Boundary terms in a cluster bound for the spinless t–V model on the two-leg ladder with flux π at n = 3/8

Spinless fermions move on an infinite one-dimensional lattice with sites A and B in each cell. Each cell's bonds, with the far end's cell offset in brackets, are of two types:
  α: A–A(1), with t = 1, V = 4; B–B(1), with t = −1, V = 4
  β (rungs): A–B, with t = 0.5, V = 2
Each site has three bonds.

  H = Σ_bonds [−t T_ij + V n_i n_j],

with T_ij = c†_i c_j + h.c. and n_i = c†_i c_i. There are n = 3/8 fermions per site, or 3/4 per cell, and e is the ground-state energy per site.

Take the cluster A0 B0 A1 B1 A2 B2 A3 B3 A4, with sites numbered 1 to 9 in that order. Sites are named by position, so B1 is site B of cell 1. Which equalities between the means of equivalent operators raise its lower bound on e most, once the weights of H's own terms are optimized?

Bounds are rounded outwards (lower ones down, upper ones up). Gaps and percentages come from the printed numbers.

Averaging a ground state over the lattice's symmetries keeps its energy and gives equivalent terms equal means. All sites are equivalent. Symmetries may change signs of c, so within a type a hopping on a bond of opposite t counts with a minus sign. So if a cluster operator h has the same total coefficient, for each type of term, as one cell of H − μ Σ n_i, then 2e − 0.75μ = ⟨h⟩, which is at least the lowest level λ of h over all sectors of particle number. Each bound has its own best μ, and a cluster's means refer to a mixture of the lowest states of h with the right density. The cluster has the bonds α 13 24 35 46 57 68 79, β 12 34 56 78. Equal weights give
  h = −(2/7)(T_13 + T_35 + T_57 + T_79) + (2/7)(T_24 + T_46 + T_68) − 0.125(T_12 + T_34 + T_56 + T_78) + (8/7)(n_1 n_3 + n_2 n_4 + n_3 n_5 + n_4 n_6 + n_5 n_7 + n_6 n_8 + n_7 n_9) + 0.5(n_1 n_2 + n_3 n_4 + n_5 n_6 + n_7 n_8) − μ[(2/9)(n_1 + n_2 + n_3 + n_4 + n_5 + n_6 + n_7 + n_8 + n_9)],
and e ≥ −0.50360 at μ ≈ 0.52. The largest sector has 126 states. Some of the means that should agree are (uncertified)
  T_13 0.780, −T_24 0.445, T_35 0.414, −T_46 0.528, T_57 0.272, −T_68 0.640, T_79 0.855;
  T_12 0.225, T_34 0.121, T_56 0.087, T_78 0.127;
  n_1 n_2 0.058, n_3 n_4 0.083, n_5 n_6 0.043, n_7 n_8 0.064;
  n_1 0.409, n_2 0.351, n_3 0.473, n_4 0.276, n_5 0.165, n_6 0.444, n_7 0.380, n_8 0.312, n_9 0.564.
The optimized weights, at μ = 0.73, round to
  h = −0.16 T_13 + 0.2 T_24 − 0.47 T_35 + 0.41 T_46 − 0.42 T_57 + 0.22 T_68 − 0.12 T_79 − 0.08 T_12 − 0.14 T_34 − 0.2 T_56 − 0.08 T_78 + 1.06 n_1 n_3 + 1.08 n_2 n_4 + 1.43 n_3 n_5 + 1.12 n_4 n_6 + 1.41 n_5 n_7 + 1.11 n_6 n_8 + 0.79 n_7 n_9 + 0.07 n_1 n_2 + 0.74 n_3 n_4 + 0.88 n_5 n_6 + 0.31 n_7 n_8 − 0.05 n_1 − 0.11 n_2 − 0.22 n_3 − 0.25 n_4 − 0.22 n_5 − 0.28 n_6 − 0.13 n_7 − 0.17 n_8 − 0.03 n_9.
With 0, 1, 2, … fermions the lowest levels are about 0.00, −0.88, −1.412, −1.448, −1.449, −1.25, −0.19, 1.74, 4.64, 8.54. The proved minimum gives e ≥ [−1.44861 + 0.73 × 0.75]/2 ≥ −0.45056. A separate certificate, not shown, has less rounded coefficients, and its own minimum over all particle numbers gives −0.44941.

Upper bounds come from trial states. Uncorrelated sites, filled at random, have energy 45/64. A Hartree–Fock state in a doubled cell (densities that differ by up to 0.44 on equivalent sites) gives e ≤ −0.26809. Matrix-product states of bond dimension 16, 40 and 100 give e ≤ −0.39268, −0.39372 and −0.39385. A gap is the distance from a lower bound to −0.39385, relative to the energy 45/64 + 0.39385 ≈ 1.09698 gained over the uncorrelated sites.

If operators F and G are equivalent in the lattice, a multiple of F − G may be added to h, and the best one forces ⟨F⟩ = ⟨G⟩. The sign changes can also make a mean vanish. Such operators are left out here, although forcing them to zero may gain more than any of these relations. For the five types of operator whose means disagree most, among simple ones on up to three orbitals, imposing just the most violated relation gives
  n_5 T_89 − n_9 T_58, with mean 0.116: e ≥ −0.44726;
  n_9 T_45 + n_4 T_89, with mean 0.097: e ≥ −0.44709;
  −n_8 T_49 − n_5 T_49, with mean 0.091: e ≥ −0.44813;
  −T_28 − T_39, with mean 0.065: e ≥ −0.44786;
  n_9 T_18 − n_1 T_49, with mean 0.051: e ≥ −0.44881.
Each step below makes such trials and keeps the best, reoptimizing all coefficients. An arrow is a translation, and ~ another symmetry.
step | F | G | their sites | ⟨F⟩, ⟨G⟩ before | both after | lower bound | its rise as a share of the starting gap
1 | n_9 T_45 | −n_4 T_89 | A4 B1 A2 ~ B1 B3 A4 | 0.013, −0.084 | −0.003 | −0.44709 | 4.2%
2 | n_4 n_9 | n_1 n_8 | B1 A4 ~ A0 B3 | 0.117, 0.074 | 0.104 | −0.44585 | 2.2%
3 | −T_28 | T_39 | B0 B3 ~ A1 A4 | −0.038, −0.090 | −0.063 | −0.44468 | 2.1%
4 | −n_8 T_79 | n_1 T_24 | B3 A3 A4 ~ A0 B0 B1 | −0.150, −0.188 | −0.174 | −0.44391 | 1.4%
5 | T_48 | T_37 | B1 B3 ~ A1 A3 | 0.226, 0.201 | 0.209 | −0.44350 | 0.7%
6 | n_8 n_9 | n_2 n_3 | B3 A4 → B0 A1 | 0.209, 0.185 | 0.187 | −0.44286 | 1.2%
7 | n_5 T_34 | n_9 T_78 | A2 A1 B1 → A4 A3 B3 | 0.050, 0.026 | 0.041 | −0.44235 | 0.9%
8 | −n_4 T_13 | −n_2 T_13 | B1 A0 A1 ~ B0 A0 A1 | −0.158, −0.182 | −0.169 | −0.44199 | 0.6%
9 | n_3 T_26 | n_6 T_37 | A1 B0 B2 ~ B2 A1 A3 | 0.104, 0.082 | 0.086 | −0.44159 | 0.7%

At step 6 the largest mismatch, 0.041 between −n_8 T_49 and n_5 T_49, would have gained 0.00027, against 0.00064 for the one kept.

Optimizing the weights of H's terms imposes 26 relations and gives −0.44941. Whole families add to that:
family | more relations | lower bound | share of that gap closed
+ T_ij | 10 | −0.44664 | 5.0%
+ n_i n_j | 18 | −0.44714 | 4.1%
+ the families on up to two orbitals together | 28 | −0.44309 | 11%
The single families' largest mismatches at the optimized weights are −T_28 −0.028 against T_39 −0.093; n_4 n_9 0.115 against n_1 n_8 0.075.

Result: −0.44159 ≤ e ≤ −0.39385, a gap of 4.4%. The lower bound comes from step 9, by a separate certificate that is not shown. The best mean-field energy found, −0.26809, is too high by 0.12576 to 0.17350.